Bounding an observable with 2-RDM conditions: 8 electrons in 6 orbitals of the molecule C1=NCO1 with its C1–N bond stretched to 2.10 Å

The molecule C₂H₃NO (SMILES C1=NCO1, with its heavy atoms numbered from the left), with its C1–N bond stretched from 1.28 to 2.10 Å. Bond lengths in Å: C1–O 1.32. We keep 8 electrons in 6 localized RHF/6-31G orbitals, and freeze the other 22. Filled in the mean field: 1 = σ(C1–N), 2 = s(N), 3 = π(C1–O), 4 = p(N). Empty: 5 = π*(C1–O), 6 = σ*(C1–N).

H = Σ h_pq E_pq + ½ Σ (pq|rs)(E_pq E_rs − δ_qr E_ps), where E_pq = a_p†a_q + b_p†b_q, and a and b annihilate up and down electrons. Our bounds are for this finite model, defined by these rounded integrals, with h_pq = h_qp, (pq|rs) = (qp|rs) = (rs|pq) and all others zero. Repulsion integrals under 3 were replaced by their mean field. All energies are in millihartree.
h11 = −3061, h22 = −3628, h33 = −2797, h44 = −3264, h55 = −2517, h66 = −3293, h12 = −87, h16 = 243, h26 = 119, h34 = −3, h35 = −26, h45 = 102
(11|11) = 608, (11|22) = 322, (11|33) = 327, (11|44) = 331, (11|55) = 484, (11|66) = 413, (22|22) = 749, (22|33) = 204, (22|44) = 620, (22|55) = 231, (22|66) = 622, (33|33) = 671, (33|44) = 227, (33|55) = 436, (33|66) = 251, (44|44) = 636, (44|55) = 250, (44|66) = 576, (55|55) = 553, (55|66) = 306, (66|66) = 656
(12|12) = 14, (13|13) = 9, (14|14) = 9, (15|15) = 55, (16|16) = 98, (24|24) = 106, (25|25) = 3, (26|26) = 103, (35|35) = 98, (45|45) = 17, (46|46) = 30, (56|56) = 10
(11|12) = 10, (11|16) = 97, (11|26) = −48, (11|34) = 11, (11|35) = 71, (11|45) = 23, (22|16) = −128, (22|26) = 7, (22|34) = −9, (22|35) = 10, (22|45) = −67, (33|16) = 43, (33|26) = −16, (33|34) = −13, (33|35) = −130, (33|45) = 28, (44|12) = 6, (44|16) = −107, (44|26) = −5, (44|34) = −9, (44|35) = 9, (44|45) = −65, (55|16) = 99, (55|26) = −28, (55|34) = 9, (55|35) = 49, (55|45) = 41, (66|12) = 9, (66|16) = −99, (66|26) = −16, (66|34) = −5, (66|35) = 23, (66|45) = −48
(12|16) = −5, (12|26) = −37, (13|14) = 5, (13|15) = 21, (13|24) = 3, (13|36) = 3, (13|56) = 8, (14|15) = 12, (14|24) = 6, (14|46) = −12, (14|56) = 6, (15|24) = 6, (15|25) = −3, (15|36) = 7, (15|56) = 21, (16|26) = −6, (16|34) = 7, (16|35) = 26, (16|45) = 32, (23|24) = −4, (24|25) = −19, (24|46) = −6, (26|35) = −6, (26|45) = −5, (34|35) = 12, (34|45) = 3, (35|45) = 6, (36|56) = 3, (46|56) = −4

We want two-sided bounds on A = E54, the one-electron density matrix element between p(N) and π*(C1–O), in the lowest singlet. Which conditions matter for it? The variational 2-RDM (two-electron reduced density matrix) lower bound, or bootstrap, is a semidefinite program. Its unknowns are the one- and two-body moments (expectation values), and it minimizes ⟨H⟩ under conditions that the true state meets. The moments that it finds, the minimizer, need not be those of any state. They can be taken real, and averaged over spin rotations and the changes of orbitals' signs that leave H unchanged. We start with the sum rules ⟨N⟩ = 8, ⟨E_pq N⟩ = 8⟨E_pq⟩ and ⟨S²⟩ = 0, and with ⟨O†O⟩ ≥ 0 for every O that removes two electrons (the P condition), adds two (Q) or moves one (G). To bound A, we minimize ⟨A⟩ or ⟨−A⟩ instead, with the ceiling ⟨H⟩ ≤ −15051.48, which is just above the energy of the trial state. At each step we try further conditions, going on to larger ones, up to a limit, if none gains much. We shortlist them by their results, and from that list keep the cheapest that narrows the range at least three quarters as much as the best. Tables also give the gain in the energy bound.

For orbital 1, say, α1 = a1†a1, β1 = b1†b1, α1′ = 1 − α1, n1 = E11, m1 = 2 − n1, S1 is its spin, and z1, s1 and d1 project on zero, single and double occupation. A configuration lists the number of electrons in each orbital. We compare with a trial state, here the lowest singlet eigenvector, at −15051.492. Its main configurations, with their weights rounded down, are 222200 70.2%, 122111 13.2%, 222110 11.2%, 122201 1.6%, 022202 0.68%, 202202 0.54%. Numbers are computed in floating point unless they are called proved. Proved bounds are rounded outwards. Unproved energies and gains can be off by 1 in their last digit, as we round them so that they add up. Working uses the printed numbers, an expectation value given without working uses the unrounded moments, and a 0 may be a small number rounded.

The trial state has ⟨A⟩ = 0.4337. Adding λA to H, made Hermitian, would change its energy by λ⟨A⟩ − ½χλ² to second order, with χ = 3.1 per hartree. So actual states with a small extra energy g can shift ⟨A⟩ by about √(2χg). P, Q and G bound the energy by −15062.916, which is g = 11.436 below the ceiling, and that suggests a range of ±0.2663. Diagonalizing H + λA for all λ shows that actual singlet states within that g shift it by −0.3484 and +0.2123 at most.

Step 1. The range is 0.0498 to 0.6321, a width of 0.5823. We always look at the end that is further from the trial state's value. Here that is the lower end, the minimizer of ⟨A⟩. We show a few of the moments, rounded, in units of 10⁻⁴. We mostly pick ones that differ a lot from the trial state's, or that A or a test below depends on.
moment | meaning | trial state | minimizer
m1 | holes in σ(C1–N) | 1809 | 1186
z1 | σ(C1–N) empty | 144 | 409
S1·S6 | spin correlation of σ(C1–N) and σ*(C1–N) | −987 | −292
S4·S5 | spin correlation of p(N) and π*(C1–O) | −1729 | −737
E54 | an electron from p(N) to π*(C1–O) | 4337 | 498
E41² | a pair from σ(C1–N) to p(N) | 148 | 275
E61² | a pair from σ(C1–N) to σ*(C1–N) | −1800 | −3317
Against the trial state, the minimizer changes the terms of H that move no electrons by −48.65. Among the others, it saves most on moving a pair from σ(C1–N) to σ*(C1–N) (−14.87), then a pair from π(C1–O) to π*(C1–O) (−6.20), then a pair from σ(C1–N) to π*(C1–O) (−5.06).
With K = n5 + n6 electrons excited, ⟨K(K − 1)⟩/⟨K⟩ would be 1 for double excitations alone. It is 0.77 in the trial state and 1.64 in the minimizer, whose excitations come in larger bunches.

In the first two steps we search separately for broken equations ⟨[H, E_pq]⟩ = 0, and may reserve a numbered test for one of them, even if other kinds of test promise more. To find the other numbered tests, we scan thousands of simple inequalities at the minimizer, and pick a few that it breaks, favouring short ones with a large estimated gain.

(1) An eigenstate's energy doesn't change to first order when p(N) is rotated into π*(C1–O), so ⟨[H, E54]⟩ = 0. We write out the commutator's largest terms, with the moments as plain numbers, and add the others last.
⟨[H, E54]⟩ = ⟨206 E61E54 + 122 E61 − 212 S4·S5 + 300 E54 − 92 n6 + 206 E61E45 + 352 E54m4 + …⟩ = 206(−0.3202) + 122(−0.1344) − 212(−0.0737) + 300(0.0498) − 92(0.1359) + 206(0.05) + 352(−0.0223) + 11.9 ≈ −49.95, which is impossible.

(2) An orbital that is empty or doubly occupied acts as a spin ½ (Anderson's pseudospin), which adding a pair flips. W = ¼[(n1 − 1)(n4 − 1) + (E14² + E41²)] is a product of the pseudospins of σ(C1–N) and p(N). It is ¼ or −¾ if neither is singly occupied, and otherwise 0. So W ≤ ¼(1 − s4).
⟨¼(1 − s4) − W⟩ = ⟨¼ m1 + ½ z4 − ¼ m1m4 − ½ E41²⟩ = ¼(1186) + ½(85) − ¼(1400) − ½(275) = −148.5, which is impossible. The trial state gives 54.

(3) W = S1·S6 − 2 S1·S5 vanishes unless σ(C1–N) has an unpaired electron. If only orbital 6 has one too, W ≥ −¾, and if only 5 has, W ≥ −½. If both have, W is −¼ in the quartet and ¼ ± ½√7 in the doublets. So, rounding down, W ≥ −(9/8) s1.
⟨(9/8) s1 + S1·S6 − 2 S1·S5⟩ = (9/8)(369) + (−292) − 2(166) ≈ −209, which is impossible. The trial state gives 148.

Erdahl's T1 condition is ⟨O†O + OO†⟩ ≥ 0 for any sum O of products of three annihilators. The three-body terms cancel. T2 is like T1, but for products of a creator followed by two annihilators. Braces limit O to some orbitals. We can ask that a few orbitals have a positive reduced density matrix, with only the electron numbers and spins that the other orbitals can complete. Its higher moments are new unknowns, shared with any other condition on those orbitals. The Brillouin conditions are ⟨[H, E_pq]⟩ = 0, which holds in any eigenstate.
A condition's cost is its number of Lagrange multipliers: one for an equation or inequality, and r(r + 1)/2 for each spin block with r rows, which makes 2034 for P, Q and G.
To search for good orbitals for a type of condition, we estimate the gains of many choices for the end that we look at, solve with up to three of the most promising, and list the best for that end. Other candidates may just take the orbitals of a numbered test. In all we solve with 14 conditions, and list 8.
condition | cost | energy gain | least ⟨A⟩ | greatest ⟨A⟩ | width
(3) alone | 1 | 0.553 | 0.0638 | 0.6321 | 0.5683
(1) alone | 1 | 0.000 | 0.1096 | 0.5974 | 0.4878
Brillouin conditions | 15 | 0.000 | 0.1210 | 0.5766 | 0.4556
density matrix of {1,4} | 15 | 0.603 | 0.0682 | 0.6321 | 0.5639
T2 on {1,4} | 39 | 0.061 | 0.0605 | 0.6321 | 0.5716
density matrix of {1,5,6} | 91 | 4.230 | 0.1638 | 0.6103 | 0.4465
T1 on {1,3,5,6} | 220 | 1.958 | 0.1103 | 0.6288 | 0.5185
density matrices of {1,4,5}, {1,4,6} and {1,5,6} | 273 | 5.503 | 0.1813 | 0.5958 | 0.4145
The Brillouin conditions close 0% of the energy gap, but 22% of the range. We keep the Brillouin conditions.

Step 2. We look at the lower end, the minimizer of ⟨A⟩.
moment | meaning | trial state | minimizer
m1 | holes in σ(C1–N) | 1809 | 1374
n5n6 | electrons in π*(C1–O) times electrons in σ*(C1–N) | 1478 | 1955
S1·S6 | spin correlation of σ(C1–N) and σ*(C1–N) | −987 | −356
E54 | an electron from p(N) to π*(C1–O) | 4337 | 1210
E61² | a pair from σ(C1–N) to σ*(C1–N) | −1800 | −3455
⟨K(K − 1)⟩/⟨K⟩ is 1.51, against 0.77 in the trial state.

(4) X = α4′ + β5 − α1′ takes integer values, so X(X − 1) ≥ 0.
⟨½X(X − 1)⟩ = ⟨α1′ − α1′α4′ − α1′β5 + α4′β5⟩ = 687 − 378 − 542 + 73 = −160, which is impossible. The trial state gives 278.

(5) W = ¼[(n5 − 1)(n6 − 1) + (E56² + E65²)] is a product of the pseudospins of π*(C1–O) and σ*(C1–N). It is ¼ or −¾ if neither is singly occupied, and otherwise 0. So W ≤ ¼(1 − s5).
⟨¼(1 − s5) − W⟩ = ⟨¼ n6 + ½ d5 − ¼ n5n6 − ½ E65²⟩ = ¼(1554) + ½(213) − ¼(1955) − ½(342) ≈ −165, which is impossible. The trial state gives 98.

Three sets in braces give the orbitals for each of O's three factors. Doublet or quartet limits O to that spin. A triangle inequality says that the probabilities of an occupation pattern on three spin orbitals and of its opposite have a nonnegative sum. The stability condition is ⟨[O†, [H, O]]⟩ ≥ 0 for every combination O of the E_pq, which keeps N and S and so can't lower the energy.
We solve with 15 conditions, and list 10.
condition | cost | energy gain | least ⟨A⟩ | greatest ⟨A⟩ | width
(5) alone | 1 | 0.397 | 0.1368 | 0.5766 | 0.4398
(4) alone | 1 | 0.000 | 0.1371 | 0.5766 | 0.4395
(5) for every choice of orbitals | 30 | 0.695 | 0.1524 | 0.5766 | 0.4242
(4) for every choice of orbitals | 120 | 0.000 | 0.1371 | 0.5766 | 0.4395
T1 on {1,6}{3,5,6}{3,5,6} | 130 | 1.775 | 0.1839 | 0.5748 | 0.3909
quartet T1 | 210 | 0.000 | 0.1210 | 0.5766 | 0.4556
T1 on {1,3,5,6} | 220 | 1.978 | 0.1938 | 0.5739 | 0.3801
T2 on {1,4,5}†{1,5,6}{1,5,6} | 423 | 3.149 | 0.1870 | 0.5605 | 0.3735
all triangle inequalities | 440 | 0.003 | 0.1376 | 0.5765 | 0.4389
stability condition | 666 | 0.000 | 0.1210 | 0.5766 | 0.4556
We keep T1 on {1,6}{3,5,6}{3,5,6}.

Step 3. We look at the lower end, the minimizer of ⟨A⟩.
moment | meaning | trial state | minimizer
d6 | σ*(C1–N) doubly occupied | 201 | 465
n6 | electrons in σ*(C1–N) | 1936 | 1513
S4·S5 | spin correlation of p(N) and π*(C1–O) | −1729 | −922
E54 | an electron from p(N) to π*(C1–O) | 4337 | 1839
E61² | a pair from σ(C1–N) to σ*(C1–N) | −1800 | −2714
⟨K(K − 1)⟩/⟨K⟩ is 1.42, against 0.77 in the trial state.

(6) This tests the amplitude for moving a pair from σ(C1–N) to π*(C1–O) with the T1 operators u = a1b1a6, v = a4b4a6 and w = a5b5a6, writing (u,v) for ⟨u†v + vu†⟩.
(u,u) = ⟨α1β1α6 + α1′β1′α6′⟩ = ⟨α6 + α1′β1′ − α1′α6 − β1′α6⟩ = 756 + 300 − 649 − 346 = 61
(v,v) = ⟨α4β4α6 + α4′β4′α6′⟩ = ⟨α6 + α4′β4′ − α4′α6 − β4′α6⟩ = 756 + 118 − 319 − 444 = 111
(w,w) = ⟨α5β5α6 + α5′β5′α6′⟩ = ⟨1 − α5 − β5 − α6 + α5β5 + α5α6 + β5α6⟩ = 10000 − 880 − 880 − 756 + 226 + 346 + 470 = 8526
(u,v) = ⟨a4†b4†b1a1⟩ = 123
(u,w) = ⟨a5†b5†b1a1⟩ = −871
(v,w) = ⟨a5†b5†b4a4⟩ = 137
For O = 9u − 6v + w, (O,O) = 81(61) + 36(111) + 8526 − 108(123) + 18(−871) − 12(137) = −13143, which is impossible. The trial state gives 14704.

(7) W = S1·S6 − S4·S6 vanishes unless σ*(C1–N) has an unpaired electron. If only orbital 1 has one too, W ≥ −¾, and if only 4 has, W ≥ −¼. If both have, W is 0 in the quartet and ±½√3 in the doublets. So, rounding down, W ≥ −⅞ s6.
⟨⅞ s6 + S1·S6 − S4·S6⟩ = ⅞(583) + (−454) − 187 ≈ −131, which is impossible. The trial state gives 70.

We solve with 10 conditions, and list 9.
condition | cost | energy gain | least ⟨A⟩ | greatest ⟨A⟩ | width
(6) with any coefficients | 6 | 0.088 | 0.1920 | 0.5748 | 0.3828
(7) for every choice of orbitals | 120 | 0.073 | 0.1861 | 0.5748 | 0.3887
density matrices of {1,4,5} and {1,5,6} | 182 | 3.226 | 0.2556 | 0.5570 | 0.3014
quartet T1 | 210 | 0.000 | 0.1839 | 0.5748 | 0.3909
T1 on {1,4,5,6} | 220 | 1.419 | 0.2057 | 0.5572 | 0.3515
all triangle inequalities | 440 | 0.018 | 0.1840 | 0.5748 | 0.3908
quartet T2 on {1,3,4,5,6}†{1,5,6}{4,5,6} | 465 | 3.278 | 0.2349 | 0.5444 | 0.3095
stability condition | 666 | 0.000 | 0.1839 | 0.5748 | 0.3909
T2 on {1,4,5}†{1,4}{1,4,5,6} | 786 | 2.305 | 0.2202 | 0.5551 | 0.3349
We keep the density matrices of {1,4,5} and {1,5,6}.

Step 4. We look at the lower end, the minimizer of ⟨A⟩.
moment | meaning | trial state | minimizer
m4 | holes in p(N) | 2631 | 1338
z2 | s(N) empty | 56 | 84
S4·S5 | spin correlation of p(N) and π*(C1–O) | −1729 | −838
E54 | an electron from p(N) to π*(C1–O) | 4337 | 2556
E53² | a pair from π(C1–O) to π*(C1–O) | −1251 | −1992
⟨K(K − 1)⟩/⟨K⟩ is 1.00, against 0.77 in the trial state.

(8) This tests the amplitude for moving two electrons from σ(C1–N) and s(N) to p(N) and π*(C1–O) with the T2 operators u = b2†a2a5, v = b2†a1a5 and w = b4†a1a2.
(u,u) = ⟨α2β2′α5 + α2′β2α5′⟩ = ⟨α2′ − α2′β2′ − α2′α5 + β2′α5⟩ = 98 − 84 − 46 + 30 = −2, which is already impossible
(v,v) = ⟨α1β2′α5 + α1′β2α5′⟩ = ⟨α1′ − α1′β2′ − α1′α5 + β2′α5⟩ = 628 − 27 − 248 + 30 = 383
(w,w) = ⟨α1α2β4′ + α1′α2′β4⟩ = ⟨β4′ + α1′α2′ − α1′β4′ − α2′β4′⟩ = 669 + 36 − 268 − 4 = 433
(u,v) = ⟨−a2†a1 + a2†a1β2′ + a2†a1α5⟩ = −94 + 15 + 38 = −41
(u,w) = ⟨a5†b4†b2a1⟩ = −62
(v,w) = ⟨−a5†b4†b2a2⟩ = 4
For O = 10u + v + w, (O,O) = 100(−2) + 383 + 433 + 20(−41) + 20(−62) + 2(4) = −1436, which is impossible. The trial state gives 987.

(9) The spin of s(N) can't pair fully with π*(C1–O) and σ*(C1–N) at once. They have spin j ≤ 1, and its product with a spin ½ is at least −(j + 1)/2. So S2·(S5 + S6) ≥ −s2.
⟨s2 + S2·S5 + S2·S6⟩ = 28 + (−24) + (−14) = −10, which is impossible. The trial state gives 15.

T2′ extends T2 by letting each of its two squares add its own single annihilators, on any of the same orbitals, to O.
We solve with 20 conditions, and list 10. From a long list like this one we also drop some at random, but never the best of all for that end.
condition | cost | energy gain | least ⟨A⟩ | greatest ⟨A⟩ | width
(9) alone | 1 | 0.000 | 0.2563 | 0.5570 | 0.3007
(8) with any coefficients | 6 | 0.006 | 0.2581 | 0.5570 | 0.2989
density matrix of {2,5,6} | 91 | 0.074 | 0.2599 | 0.5567 | 0.2968
density matrix of {1,2,6} | 91 | 0.373 | 0.2660 | 0.5539 | 0.2879
density matrix of {1,2,4,5} | 507 | 0.466 | 0.2639 | 0.5526 | 0.2887
T1 on {1,3,4,5,6} | 875 | 1.243 | 0.2702 | 0.5418 | 0.2716
T2′ on {1,2,4,6}†{1,4,6}{2,4,6} | 2380 | 0.418 | 0.2823 | 0.5552 | 0.2729
quartet T2 on {1,2,4,5,6}†{1,2,4,6}{2,3,4,5,6} | 2485 | 2.034 | 0.2785 | 0.5306 | 0.2521
all of T1 | 2695 | 1.872 | 0.2808 | 0.5349 | 0.2541
T2′ on {1,3,5,6} | 2928 | 0.969 | 0.3025 | 0.5558 | 0.2533
We keep quartet T2 on {1,2,4,5,6}†{1,2,4,6}{2,3,4,5,6}.

Step 5. We look at the lower end, the minimizer of ⟨A⟩.
moment | meaning | trial state | minimizer
m4 | holes in p(N) | 2631 | 1480
m3n5 | holes in π(C1–O) times electrons in π*(C1–O) | 243 | 524
S4·S5 | spin correlation of p(N) and π*(C1–O) | −1729 | −969
E54 | an electron from p(N) to π*(C1–O) | 4337 | 2785
E53² | a pair from π(C1–O) to π*(C1–O) | −1251 | −1871
⟨K(K − 1)⟩/⟨K⟩ is 0.90, against 0.77 in the trial state.

(10) This tests the amplitude for moving a pair from σ(C1–N) to π*(C1–O) with the T1 operators u = a3a5b5 and v = a1b1a3.
(u,u) = ⟨α3α5β5 + α3′α5′β5′⟩ = ⟨α3′ − α3′α5 − α3′β5 + α5β5⟩ = 139 − 138 − 124 + 152 = 29
(v,v) = ⟨α1β1α3 + α1′β1′α3′⟩ = ⟨1 − α1′ − β1′ − α3′ + α1′β1′ + α1′α3′ + β1′α3′⟩ = 10000 − 665 − 665 − 139 + 172 + 16 + 33 = 8752
(u,v) = ⟨a5†b5†b1a1⟩ = −685
For O = 13u + v, (O,O) = 169(29) + 8752 + 26(−685) = −4157, which is impossible. The trial state gives 7130.

We solve with 18 conditions, and list 10.
condition | cost | energy gain | least ⟨A⟩ | greatest ⟨A⟩ | width
(10) for every choice of orbitals | 120 | 0.000 | 0.2835 | 0.5306 | 0.2471
T1 on {1,3}{1,5}{1,2,4,5,6} | 433 | 0.359 | 0.2912 | 0.5306 | 0.2394
density matrix of {1,3,5,6} | 507 | 1.322 | 0.3441 | 0.5271 | 0.1830
T2′ on {1,2,6} | 606 | 0.000 | 0.2787 | 0.5306 | 0.2519
T2′ on {1,3,5,6}†{1,6}{1,3,5,6} | 1806 | 0.038 | 0.2973 | 0.5306 | 0.2333
quartet T2 on {1,2,3,4,5,6}†{1,4,5,6}{3,4,5,6} | 1830 | 0.434 | 0.2853 | 0.5270 | 0.2417
all of T1 | 2695 | 0.711 | 0.2975 | 0.5266 | 0.2291
T2′ on {1,3,5,6} | 2928 | 0.484 | 0.3149 | 0.5301 | 0.2152
T2′ on {1,2,3,5,6}†{1,3,5,6}{1,3,5,6} | 4560 | 0.703 | 0.3206 | 0.5294 | 0.2088
T2′ on {1,2,3,5,6}†{1,3,5,6}{1,2,3,5,6} | 9790 | 0.865 | 0.3248 | 0.5285 | 0.2037
We keep the density matrix of {1,3,5,6}.

Step 6. We look at the upper end, the minimizer of ⟨−A⟩.
moment | meaning | trial state | minimizer
m4 | holes in p(N) | 2631 | 3779
n5 | electrons in π*(C1–O) | 2775 | 3886
S4·S5 | spin correlation of p(N) and π*(C1–O) | −1729 | −2566
E54 | an electron from p(N) to π*(C1–O) | 4337 | 5271
E61 | an electron from σ(C1–N) to σ*(C1–N) | −2763 | −3728

We solve with 8 conditions, and list 6.
condition | cost | energy gain | least ⟨A⟩ | greatest ⟨A⟩ | width
quartet T1 | 210 | 0.000 | 0.3441 | 0.5271 | 0.1830
T1 on {1,4,5}{3,4,6}{1,3,5,6} | 721 | 0.095 | 0.3456 | 0.5264 | 0.1808
density matrices of {1,3,4,5} and {1,4,5,6} | 1014 | 1.708 | 0.3714 | 0.4950 | 0.1236
all of T1 | 2695 | 0.253 | 0.3487 | 0.5245 | 0.1758
quartet T2 | 4095 | 0.244 | 0.3470 | 0.5240 | 0.1770
T2′ on {1,4,5,6}†{1,4,5,6}{1,2,4,5,6} | 6491 | 0.484 | 0.3513 | 0.5173 | 0.1660
We keep the density matrices of {1,3,4,5} and {1,4,5,6}.

For comparison, we add whole conditions to P, Q and G in place of ours.
condition | cost | energy gap | width | width with the Brillouin conditions too
all of T1 | 2695 | 5.316 | 0.3846 | 0.2820
all of T2′ | 30201 | 0.867 | 0.1464 | 0.1013

For the conditions that we kept, the Lagrange multipliers write A and −A as constants plus terms with nonnegative expectation values (sum-of-squares certificates, too long to print). Rounding them and the trial state, checking in exact arithmetic and rounding the result outwards proves 0.3713 ≤ ⟨A⟩ ≤ 0.4950.